Sums of squares for the gap of an AKLT chain with biaxial anisotropy

On an infinite chain with the Cartesian spin-1 states |x⟩, |y⟩, |z⟩, Ω has amplitudes ⋯A(s₁)A(s₂)⋯, where
A(x) = [[0,1], [1,0]]
A(y) = [[0,4], [−4,0]]
A(z) = [[5,0], [0,−5]]
In H = Σhᵢ, each h projects 2 adjacent sites on the kernel of their density matrix in Ω. Bound the bulk gap Δ.

All bounds are rounded outwards (lower ones down, upper ones up). The percentage width comes from the printed bounds, as does the factor after “at least”, which is rounded down.

The entries of A(s₁)A(s₂) give the 2-site states that occur in Ω:
(1,1): |xx⟩ − 4|xy⟩ + 4|yx⟩ − 16|yy⟩ + 25|zz⟩
(1,2): −5|xz⟩ − 20|yz⟩ + 5|zx⟩ + 20|zy⟩
(2,1): 5|xz⟩ − 20|yz⟩ − 5|zx⟩ + 20|zy⟩
(2,2): |xx⟩ + 4|xy⟩ − 4|yx⟩ − 16|yy⟩ + 25|zz⟩
They span 4 of 9 dimensions. Products of length 2 span all 2×2 matrices and 3 sites have exactly 4 zero-energy states. So on any longer stretch those differ only by their end indices, and Ω is the infinite chain's only one. The range of h, split into the parts P that it does not mix, is the orthogonal complement, spanned by these vectors:
P₁: 2|xx⟩ − 3|yy⟩ − 2|zz⟩; 7|xx⟩ + 2|yy⟩ + |zz⟩
P₂: |xy⟩ + |yx⟩
P₃: |xz⟩ + |zx⟩
P₄: |yz⟩ + |zy⟩

The transfer map E(X) = ΣA(s)XA(s)ᵀ is [[25,17], [17,25]] on X₁₁,X₂₂ and [[−25,−15], [−15,−25]] on X₁₂,X₂₁. From (x + 40)(x + 10)(x − 8)(x − 42) = 0 its top eigenvalue is λ = 42, with left eigenvector L = diag(1, 1) and right R = diag(1, 1). The next in modulus is −40, so the correlation length is 20.5.

One site has density matrix [[1,0,0], [0,16,0], [0,0,25]]/42. A single mode Σₓe^(ikx)(Oₓ − ⟨O⟩)Ω is orthogonal to Ω, so Δ is at most its energy f/S, where f and S are the Fourier sums over all x of ⟨O₀†HOₓ⟩ and of the connected Cₓ = ⟨O₀†Oₓ⟩. Cₓ and S come from unrounded values. Leaving out each O that repeats a bound:
O | ⟨O⟩ | C₀, C₁, C₂ | f | k | S | Δ ≤
|x⟩⟨x| | 1/42 | 41/1764, 0, 0 | 0.024375 − 0.022110 cos k | 0 | 41/1764 | 0.0975
|x⟩⟨y| | 0 | 8/21, −4/441, −16/9261 | 75848/194481 − (19400/194481) cos k | 0 | 128/357 | 17/21
|x⟩⟨z| | 0 | 25/42, −25/1764, 0.00337 | 0.609 + 0.0992 cos k | π | 425/672 | 0.807
|y⟩⟨y| | 8/21 | 104/441, 0, 0 | 0.442 − 0.0298 cos k | 0 | 104/441 | 1.75
|y⟩⟨z| | 0 | 25/42, −100/441, 0.216 | 0.6904 + 0.01825 cos k | π | 425/42 | 0.0665
|z⟩⟨x| | 0 | 1/42, −25/1764, 0.00337 | 0.0179 − 0.0168 cos k | π | 41/672 | 0.569
|z⟩⟨y| | 0 | 8/21, −100/441, 0.216 | 0.2863 + 0.003908 cos k | π | 208/21 | 0.0286
|z⟩⟨z| | 25/42 | 425/1764, 0, 0 | 0.447 − 0.0345 cos k | 0 | 425/1764 | 1.72
Optimizing a plane wave of one tensor B that replaces the A's on 1, 2, 3, 4, 5 sites (8, 24, 72, 216, 648 parameters, 2 s) gives Δ ≤ 0.0011891, 0.0011891, 0.0011891, 0.0011891, 0.0011891 at k = π.

Lower bounds. Let εₘ be the least nonzero level of m consecutive terms with open ends. Terms more than 1 apart commute, so their products are ≥ 0, and ‖h‖ ≤ 1. Squaring the block and adding its translates, as Knabe did, then gives Δ ≥ (mεₘ − 1)/(m − 1), which no length below makes positive. More flexibly, a semidefinite program makes Σᵢⱼhᵢhⱼ/(m − |i − j|) − γΣhᵢ/m + Y⊗1 − 1⊗Y ≥ 0 on the block, where Y acts on the excited states of m − 1 terms, within each class of strings that they connect. Over all translates Y cancels and only distant products are missing, so H² ≥ γH and Δ ≥ γ.
m | largest matrix | εₘ ≥ | unknowns in Y | γ | seconds
2 | 7 | 1/2 | 6 | none | 0.01
3 | 21 | 0.2935 | 78 | 0.000938 | 0.05
4 | 61 | 0.1918 | 780 | 0.001135 | 0.4
5 | 183 | 0.1349 | 7260 | 0.0011791 | 67

What mattered at m = 4. Each version of that inequality is limited by a worst block state (uncertified), whose products at distance 0, 1, … add up to about the best γ, in units of its energy. With Y = 0 it has 14, 36, 36, 14% of its energy on successive terms, whereas Y forces equal shares.
version | % of its energy in the leading parts of h | products by distance | γ
Y = 0 | P₁: 40, P₃: 35, P₂: 25 | 1.000, −1.078, 0.0001, ≈0 | none
no products beyond distance 1 | P₁: 40, P₃: 38, P₂: 22, the rest: <1 | 1.0000, −0.9991 | 0.000883
full | P₃: 60, P₂: 40, the rest: <1 | 1.0000, −0.9989, ≈0, ≈0 | 0.001135
The best trial state puts 5, 37, 58, ≈0% of its energy in P₁, P₂, P₃, P₄.

So 0.0011791 ≤ Δ ≤ 0.0011891, a width of 0.84% of the upper bound. The level ε₅ exceeds Δ by a factor of at least 113. A ring of 9 sites has gap 0.0614 (uncertified), but these bounds are for the infinite chain.